Lower bounds from smaller clusters, for charges (+2, +1, −1, −1, −1) of masses (5, 2, 2, 1, 1)

Five point charges move in continuous three-dimensional space, with H = Σ pᵢ²/2mᵢ + Σᵢ<ⱼ qᵢqⱼ/rᵢⱼ and ħ = 1. Particles 1 to 5 have charges +2, +1, −1, −1, −1 and masses 5, 2, 2, 1, 1. E is the bottom of the spectrum, at zero total momentum, with identical particles symmetric in space. Labels such as 13 name groups of particles. Bound E by splitting H.

Bounds are rounded outwards (lower ones down, upper ones up). Gaps, and percentages of them, come from the printed numbers.

If H is split into pieces, E is at least the sum of their ground energies. An attraction −g/r with kinetic energy νk²/2, where the momentum k is conjugate to the separation, has the ground energy −g²/(2ν). An isolated pair has ν = 1/mᵢ + 1/mⱼ:
attracting pairs | g | ν | energy alone
13 | 2 | 0.7 | −20/7
14, 15 | 2 | 1.2 | −5/3
23 | 1 | 1 | −0.5
24, 25 | 1 | 1.5 | −1/3

Drop the repulsions (12, 34, 35, 45) and divide each particle's kinetic energy equally among its attractions. Rounded down, the pairs get ν₁₃ = 0.3166; ν₁₄ = ν₁₅ = 17/30; ν₂₃ = 5/12; ν₂₄ = ν₂₅ = 2/3, so E ≥ −½[4/0.3166 + 2 × 4/(17/30) + 1/(5/12) + 2 × 1/(2/3)] ≥ −16.076. Better, particle 1 gives all to 13; 2 gives 0.72 to 23, 0.14 to 24 and 0.14 to 25; 3 gives all to 13; 4 gives 0.71 to 14 and 0.29 to 24; 5 gives 0.71 to 15 and 0.29 to 25. Then ν₁₃ = 0.7; ν₁₄ = ν₁₅ = 0.71; ν₂₃ = ν₂₄ = ν₂₅ = 0.36, and E ≥ −½[4/0.7 + 2 × 4/0.71 + 3 × 1/0.36] ≥ −12.658.

At zero total momentum p₁ can be eliminated, and any combination Σcₙpₙ with cⱼ − cᵢ = 1 (and c₁ = 0) is conjugate to the separation of i and j. A semidefinite program picks
k₁₃ = 0.363p₂ + p₃ + 0.205p₄ + 0.205p₅, ν₁₃ = 0.645
k₁₄ = 0.216p₂ + 0.089p₃ + p₄ + 0.108p₅, ν₁₄ = 0.98
k₁₅ = 0.216p₂ + 0.089p₃ + 0.108p₄ + p₅, ν₁₅ = 0.98
k₂₃ = −0.73p₂ + 0.27p₃ − 0.124p₄ − 0.124p₅, ν₂₃ = 0.495
k₂₄ = −0.467p₂ − 0.046p₃ + 0.533p₄ − 0.073p₅, ν₂₄ = 0.594
k₂₅ = −0.467p₂ − 0.046p₃ − 0.073p₄ + 0.533p₅, ν₂₅ = 0.594
To three decimals, Σνk² is 0.699p₂² + 0.699p₃² + 1.198p₄² + 1.198p₅² + 0.4p₂·p₃ + 0.399p₂·p₄ + 0.399p₂·p₅ + 0.399p₃·p₄ + 0.399p₃·p₅ + 0.4p₄·p₅, and twice the kinetic energy is 0.7p₂² + 0.7p₃² + 1.2p₄² + 1.2p₅² + 0.4p₂·p₃ + 0.4p₂·p₄ + 0.4p₂·p₅ + 0.4p₃·p₄ + 0.4p₃·p₅ + 0.4p₄·p₅. Unrounded, the latter minus the former is positive semidefinite. So E ≥ −½[4/0.645 + 2 × 4/0.98 + 1/0.495 + 2 × 1/0.594] ≥ −9.877.

A triple can also keep part of a repulsion. Each takes a positive part of the kinetic form, which fixes its three ν (rounded here, with their shares of the isolated values; the rest of each is spent in triples that lack that pair). Its energy is at least inf (hφ)/φ for its Hamiltonian h and any φ > 0 (Barta). Here log φ is a polynomial of 255 terms in compactified distances, and Bernstein expansions verify the infimum. With optimized shares:
134 (and likewise 135): potential −0.7/r₁₃ − 1.1/r₁₄ + 0.98/r₃₄, with ν₁₃ = 0.2349 (34%), ν₁₄ = 0.5578 (46%), ν₃₄ = 0.3726 (25%). Its pair 14 alone would have −1.085, and the triple is above −1.0957.
145: potential −0.48/r₁₄ − 0.48/r₁₅ + 0.53/r₄₅, with ν₁₄ = 0.2766 (23%), ν₁₅ = 0.2766 (23%), ν₄₅ = 0.1419 (7.1%). Its pair 14 alone would have −0.4165, and the triple is above −0.4213.
234 (and likewise 235): potential −0.015/r₂₃ − 0.02/r₂₄ + 0.02/r₃₄, with ν₂₃ = 0.01292 (1.3%), ν₂₄ = 0.02053 (1.4%), ν₃₄ = 0.00088 (0.059%). Its pair 24 alone would have −0.00974, and the triple is above −0.00992.
245: potential −0.39/r₂₄ − 0.39/r₂₅ + 0.47/r₄₅, with ν₂₄ = 0.3678 (25%), ν₂₅ = 0.3678 (25%), ν₄₅ = 0.0056 (0.28%). Its pair 24 alone would have −0.2068, and the triple is above −0.2079.
123: potential −0.6/r₁₃ − 0.97/r₂₃ + 0.94/r₁₂, with ν₁₃ = 0.2273 (32%), ν₂₃ = 0.5753 (58%), ν₁₂ = 0.1115 (16%). Its pair 23 alone would have −0.8177, and the triple is above −0.8241.
124 (and likewise 125): potential −0.42/r₁₄ − 0.59/r₂₄ + 0.53/r₁₂, with ν₁₄ = 0.3394 (28%), ν₂₄ = 0.5629 (38%), ν₁₂ = 0.0390 (5.6%). Its pair 24 alone would have −0.3092, and the triple is above −0.3166.
So E ≥ −2 × 1.0957 − 0.4213 − 2 × 0.00992 − 0.2079 − 0.8241 − 2 × 0.3166 ≥ −4.298.

From above, 300 correlated Gaussians give E ≤ −3.808, in ball arithmetic. Relative to that energy:
pieces | E ≥ | gap | seconds
pairs, equal shares | −16.076 | 322% | –
pairs, tuned shares | −12.658 | 232% | –
pairs, mixed momenta | −9.877 | 159% | 0.05
triples | −4.298 | 13% | 190
Thus −4.298 ≤ E ≤ −3.808, from the row for triples. Triples close 92% of the gap that pairs leave.

The rest is uncertified. The triples' own trial energies add up to −4.260, so up to about 7.8% of their gap comes from bounding them, and the rest from the splitting. With the repulsions dropped, the best triples would give about −9.58. In the Gaussian state the repulsion is 0.924 (12), 1.45 (34, 35) and 0.459 (45), or 47% of the pairs' gap of 6.069. Each triple's mean in that state exceeds its bound. The last column is the loss, relative to |E|, of the best splitting without that triple and its copies.
triple | mean | excess, over all copies | loss without it
134 (×2) | −1.0273 | 0.1368 | 37%
145 | −0.3481 | 0.0732 | 5.8%
234 (×2) | 0.00045 | 0.02074 | under 0.5%
245 | −0.1140 | 0.0939 | 3.7%
123 | −0.7740 | 0.0501 | 16%
124 (×2) | −0.2592 | 0.1148 | 19%

The relaxations' optimal ⟨1/r⟩, beside the Gaussian state's:
pairs | coupling | pairs' optimum | triples' optimum | Gaussians
12 | +2 | dropped | 0.48 | 0.462
13 | −2 | 3.10 | 2.0 | 2.69
14, 15 | −2 | 2.04 | 1.1 | 0.867
23 | −1 | 2.02 | 0.89 | 0.475
24, 25 | −1 | 1.68 | 0.75 | 0.568
34, 35 | +1 | dropped | 0.43 | 0.727
45 | +1 | dropped | 0.35 | 0.459